Electron capture from Be³⁺ (n = 2) into F⁸⁺ (n = 4)

An electron in ℝ³ has H = −½Δ − 9/r_A − 4/r_B in atomic units, with A and B fixed R apart. In ξ = (r_A+r_B)/R and η = (r_B−r_A)/R, the level 4fπ of FBe¹²⁺ has axial angular momentum m = 1, no node in ξ and 2 nodes in η, and 5gπ has one more in η (the names are those of the united atom). How close do their energies E come for 6 ≤ R ≤ 10?

Bounds are rounded outwards (lower ones down, upper ones up). Percentages and the tables' bounds on the gap come from the printed numbers.

A's n = 4 parabolic state with n₁ = 0, n₂ = 2 has E ≈ −81/32 − 4/R − 16/(3R²) − 32/(9R³), and B's n = 2 state with n₂ = 0 has E ≈ −2 − 9/R + 27/(8R³). To order 1/R these uncertified curves meet at 5/(17/32) = 9.41, and with all their terms at 7.94. Their combinations have 2 + 0 = 2 or 3 nodes in η.

With E = −2p²/R², 2r_Ar_B(H−E) is the sum of X = −∂(ξ²−1)∂ + 1/(ξ²−1) + p²(ξ²−1) − 13Rξ on ξ > 1 and Y = −∂(1−η²)∂ + 1/(1−η²) + p²(1−η²) − 5Rη on |η| < 1. Both levels use X's lowest eigenvalue α, with Y's third or fourth β. Those never coincide, so 4fπ and 5gπ can't cross. As α + β grows with p and vanishes at a level, the level is above a trial energy exactly when α + β > 0 there. On Laguerre and Legendre series, X and Y are diagonal plus a sum of squares. Dropping the squares beyond a cut gives exact floors under α and β, and zeroing the coefficients beyond it gives ceilings.
At R = 8 and p = 10, 4fπ has α ≤ −73.15 and β ≤ 73.14, so α + β ≤ −0.01, and 5gπ has α ≥ −73.16 and β ≥ 73.18, so α + β ≥ 0.02. In Y, 100.0(1−η²) − 40.00η crests at η = −0.20 with the value 104.0, 30.9 above 4fπ's β ≈ 73.1, so the electron has to tunnel from B to A.

At 8, cuts at N Laguerre and L Legendre terms give:
N | L | 4fπ | 5gπ | apart by at least | time
2 | 9 | [−3.53, −3.12] | [−3.51, −2.95] | overlap | 8 ms
2 | 11 | [−3.33, −3.12] | [−3.14, −3.09] | overlap | 7 ms
2 | 13 | [−3.144, −3.124] | [−3.135, −3.121] | overlap | 8 ms
3 | 15 | [−3.12601, −3.12575] | [−3.12364, −3.12344] | 0.00211 | 9 ms
3 | 17 | [−3.12581, −3.12577] | [−3.12349, −3.12346] | 0.00228 | 8 ms
4 | 17 | [−3.12579, −3.12578] | [−3.12347, −3.12346] | 0.00231 | 10 ms

From 6 to 10 the two trade places. The last column has each one's probability (uncertified) of being on B's side of the crest in Y's potential.
R | 4fπ | 5gπ | gap ≤ | on B
6 | [−3.51, −3.50] | [−3.38, −3.37] | 0.14 | 0.97, 0.04
7.9 | [−3.1392, −3.1391] | [−3.1334, −3.1333] | 0.0059 | 0.94, 0.06
7.97 | [−3.1295, −3.1294] | [−3.1267, −3.1266] | 0.0029 | 0.75, 0.25
8 | [−3.125783, −3.125782] | [−3.123463, −3.123462] | 0.00233 | 0.46, 0.54
8.03 | [−3.1227, −3.1226] | [−3.1198, −3.1197] | 0.0030 | 0.19, 0.81
8.1 | [−3.1163, −3.1162] | [−3.1105, −3.1104] | 0.0059 | 0.03, 0.97
10 | [−2.990, −2.989] | [−2.900, −2.899] | 0.091 | <0.01, >0.99

A table says nothing between its rows, but the product RE falls as R grows, by the virial theorem. So on a stretch [x, y] the gap is at least (y × 5gπ's floor at y − x × 4fπ's ceiling at x)/y. For instance,
on [9.72, 10], (9.72×3.004 − 10×2.9)/10 ≥ 0.0198;
on [9.48, 9.72], (9.48×3.018 − 9.72×2.926)/9.72 ≥ 0.0174;
on [9.27, 9.48], (9.27×3.03 − 9.48×2.949)/9.48 ≥ 0.0138;
on [8.0014, 8.0037], (8.0014×3.12562 − 8.0037×3.12304)/8.0037 ≥ 0.00168;
on [7.9991, 8.0014], (7.9991×3.12588 − 8.0014×3.12331)/8.0014 ≥ 0.00167;
on [7.9968, 7.9991], (7.9968×3.12615 − 7.9991×3.12357)/7.9991 ≥ 0.00168;
on [6.17, 6.42], (6.17×3.464 − 6.42×3.306)/6.42 ≥ 0.0231;
on [6, 6.17], (6×3.5 − 6.17×3.35)/6.17 ≥ 0.0535.
85 stretches prove a gap of at least 0.00150, 135 stretches (1.6 s) prove 0.00210, and 270 stretches (4.0 s) prove 0.00228. So the least gap is in [0.00228, 0.00233], which fixes it to 2.2%; its top end is 0.12% of Be³⁺'s n = 2 binding energy.

The slopes of the two series differ by 5/R² − 10.7/R³ − 20.8/R⁴ = 0.0521 at R = 8.00. With that, Landau–Zener theory (no bound) gives even odds of capture in one passage at the radial speed π(0.00233)²/(2 ln 2 × 0.0521) = 0.00024.